Frustrating spins 1/2 on a centred wheel with 12 spokes

All 13 sites have spin s = 1/2. H = Σ J Sᵢ·Sⱼ over 24 bonds:
J = 4 on 2–13, 3–13, 5–13, 6–13, 8–13, 9–13, 11–13, 12–13
J = 3 on 1–2, 1–12, 3–4, 4–5, 6–7, 7–8, 9–10, 10–11
J = x on 1–13, 2–3, 4–13, 5–6, 7–13, 8–9, 10–13, 11–12
As x rises from 0, bound the first point x* at which the ground state's total spin changes.

Bounds are rounded outwards (lower ones down, upper ones up), and the intercepts and slopes of the states' lines are rounded up. Percentages come from the printed bounds.

Write H = A + xB. For x ≤ 0, Lieb–Mattis applies to the sublattices {1,4,7,10,13} and {2,3,5,6,8,9,11,12}, of spins 5×1/2 = 5/2 and 8×1/2 = 4, so S = 3/2. Let E be the lowest energy with S = 3/2, and F that of the other 6 sectors. Certified diagonalization (0.3 s) gives, at x = 0:
S | multiplets | energy ≥ | slope ⟨B⟩ ≤
1/2 | 429 | −18.169 | 0.393
3/2 | 572 | −20.629 | 1.451
5/2 | 429 | −17.153 | 1.519
7/2 | 208 | −13.166 | 1.378
9/2 | 65 | −8.835 | 1.002
The 2 sectors left out have energy ≥ −4.219.

Split B into solvable pieces, with S(…) summing spins:
  S₁₃·S(1,4,7,10) ≥ −(1/2)×(2 + 1) = −1.5
  S₂·S₃ ≥ −(1/2)×(1/2 + 1) = −0.75; likewise S₅·S₆, S₈·S₉ and S₁₁·S₁₂
So B ≥ −1.5 − 4×0.75 = −4.5. By Weyl, F ≥ −18.169 − 4.5x while E's state at x = 0 gives E ≤ −20.628 + 1.451x, so x* ≥ 2.459/5.951 ≥ 0.413.

E and F are concave, so they lie above their chords and below their states' lines ⟨A⟩ + x⟨B⟩. The spin holds while one of E's lines is under F's chords, and has changed once one of F's lines is under E's chords. A coarse scan first finds the spin changed at x = 3, so start there.
x = 3: E ≥ −18.002 with line −16.573 − 0.476x, and F ≥ −18.92 (S = 1/2) with line −14.686 − 1.411x.
  −20.628 + 1.451x minus F's chord is −2.459 at 0 and 2.645 at 3, so x* ≥ 3×2.459/5.104 ≥ 1.44.
  −14.686 − 1.411x minus E's chord is 5.943 at 0 and −0.917 at 3, so x* ≤ 3×5.943/6.86 ≤ 2.60.
x = 2: E ≥ −18.288 with line −19.795 + 0.754x, and F ≥ −18.052 (S = 1/2) with line −17.205 − 0.423x.
  [0, 2] is safe: at worst, at 2, −18.287 < −18.052.
  −19.795 + 0.754x minus F's chord is −0.235 at 2 and 1.387 at 3, so x* ≥ 2 + 1×0.235/1.622 ≥ 2.14.
  −17.205 − 0.423x minus E's chord is 0.237 at 2 and −0.472 at 3, so x* ≤ 2 + 1×0.237/0.709 ≤ 2.34.
x = 2.4: E ≥ −18.043 with line −19.123 + 0.451x, and F ≥ −18.283 (S = 1/2) with line −16.489 − 0.746x.
  −19.795 + 0.754x minus F's chord is −0.235 at 2 and 0.2976 at 2.4, so x* ≥ 2 + 0.4×0.235/0.5326 ≥ 2.176.
  −16.489 − 0.746x minus E's chord is 0.307 at 2 and −0.2364 at 2.4, so x* ≤ 2 + 0.4×0.307/0.5434 ≤ 2.226.
x = 2.2: E ≥ −18.151 with line −19.506 + 0.617x, and F ≥ −18.151 (S = 1/2) with line −16.888 − 0.573x.
  −19.506 + 0.617x minus F's chord is −0.22 at 2 and 0.0024 at 2.2, so x* ≥ 2 + 0.2×0.22/0.2224 ≥ 2.1978.
  −16.888 − 0.573x minus E's chord is 0.0024 at 2.2 and −0.2202 at 2.4, so x* ≤ 2.2 + 0.2×0.0024/0.2226 ≤ 2.2022.

So 2.1978 ≤ x* ≤ 2.2022. The width is 0.20% of the lower end, and Weyl's bound reached 19% of that end. To first order in x, S = 1/2 would cross at (−18.169 + 20.629)/(1.451 − 0.393) ≈ 2.33. Classical spins start to cant near 1.50. Further diagonalization finds a ground state with S = 1/2 at x = 2.21, 3 and 4.5; S = 3/2 at x = 6, 9, 15 and 30.